Saturation field of competing exchange on the trellis lattice with centred triangles, J = (1, 0.8, 0.5, −1, 1)

Spins 1/2 sit on the infinite trellis lattice with centred triangles. Its 2D cell has four sites (A1, A2, B1, B2), and A1(1,0) is A1 shifted by (1,0) cells. Each cell's eleven bonds form five symmetry classes:
class 1, J₁ = 1: A1–A1(1,0), A2–A2(1,0) (making chains)
class 2, J₂ = 0.8: A1–A2, A1–A2(1,0) (making chains)
class 3, J₃ = 0.5: A1–A2(0,1) (making dimers)
class 4, J₄ = −1: A1–B1, A2–B2 (spokes, making dimers)
class 5, J₅ = 1: A1–B2, A1–B2(1,0), A2–B1, A2–B1(−1,0) (spokes, making chains)
H = Σ J Sᵢ·Sⱼ − h Σ Sᶻᵢ counts each bond once, with ħ = 1. Bound h*, the least h at which the fully polarized state is a ground state.

Bounds are rounded outwards (lower ones down, upper ones up). Gaps come from the printed bounds.

Let p₁, p₂, p₃, p₄, p₅ average the singlet projector Π = 1/4 − S·S by class, and n average ν = 1/2 − Sᶻ. A cell's energy exceeds the polarized state's by −2p₁ − 1.6 p₂ − 0.5 p₃ + 2p₄ − 4p₅ + 4hn. Since 0 ≤ Πᵢⱼ ≤ νᵢ + νⱼ, and the antiferromagnetic couplings sum to 6.1 at A1 and 2 at B1, h* ≤ 6.1.

Give a magnon, or one flipped spin, the amplitudes u = −6, 6, −1, 1 on A1, A2, B1, B2, changing sign with each step along the first axis. A bond's Π is then (Δu)²/2, and by class Σ(Δu)² is 2 × 12² = 288, 144, 144, 2 × 5² = 50 and 2 × 5² + 2 × 7² = 148. So h* ≥ (288 + 0.8 × 144 + 0.5 × 144 − 50 + 148)/(2 × 74) = 1433/370 > 3.872.

This optimized state lies below the polarized one for h under its entry, by interval arithmetic.
state | h* ≥
one magnon, with Bloch phases (143°, 71°) per cell | 4.041
A search for compact bound states of two, three or four magnons found none that beats one magnon.

Spread the coefficients of −2p₁ − 1.6 p₂ − 0.5 p₃ + 2p₄ − 4p₅ + 4hn over a cluster to make an operator W, perhaps with added terms whose weights cancel over equivalent places. If W ≥ 0, then summing its symmetry copies shows that no state lies below the polarized one, so h* ≤ h. Here is one of 12 clusters tried with tuned weights, the best trade-off of bound and simplicity in its size range:
I, B1 with its three neighbours and three further sites: B1, A1, A2(0,1), A2, A2(1,0), B1(1,0), B1(−1,0)
The table has the best h at which a search by Newton's method certified each, to 0.001, with the number of free weights in brackets.
cluster | sites | equal weights | tuned weights | added pair terms | added three-site terms | gap relative to 4.041 | seconds
I | 7 | 6.922 | 4.042 (4) | 4.042 (6) | 4.042 (7) | 0.025% | 1

At h = 4.05, number the sites of I from 1 to 7 and share out these weights evenly:
Π, class 1, total −2: −2 over 4–5
Π, class 2, total −1.6: −1.6 over 2–4, 2–5
Π, class 3, total −0.5: −0.5 over 2–3
Π, class 4, total 2: 2 over 1–2
Π, class 5, total −4: −4 over 1–4, 1–5; 0 over 4–7, 5–6
ν, A sites, total 8.1: 0.79 over 2; 0.5 over 3; 6.81 over 4, 5
ν, B sites, total 8.1: 8.09 over 1; 0.01 over 6, 7
With 1 to 6 flipped spins, W's lowest levels are 0.0040, 0.0090, 0.014, 0.21, 2.2, 6.5, and no other sector of flipped spins goes below the least of them. Interval Cholesky factorization proves W ≥ 0.0040 outside the polarized state, where it vanishes, so h* ≤ 4.05. The table's 4.042 comes from a separate certificate at that h, with the weights tuned to seven decimals.

The best upper bound is the table's entry for I with tuned weights, whose certificate isn't printed. So 4.041 ≤ h* ≤ 4.042. The two sides are only 0.001 apart.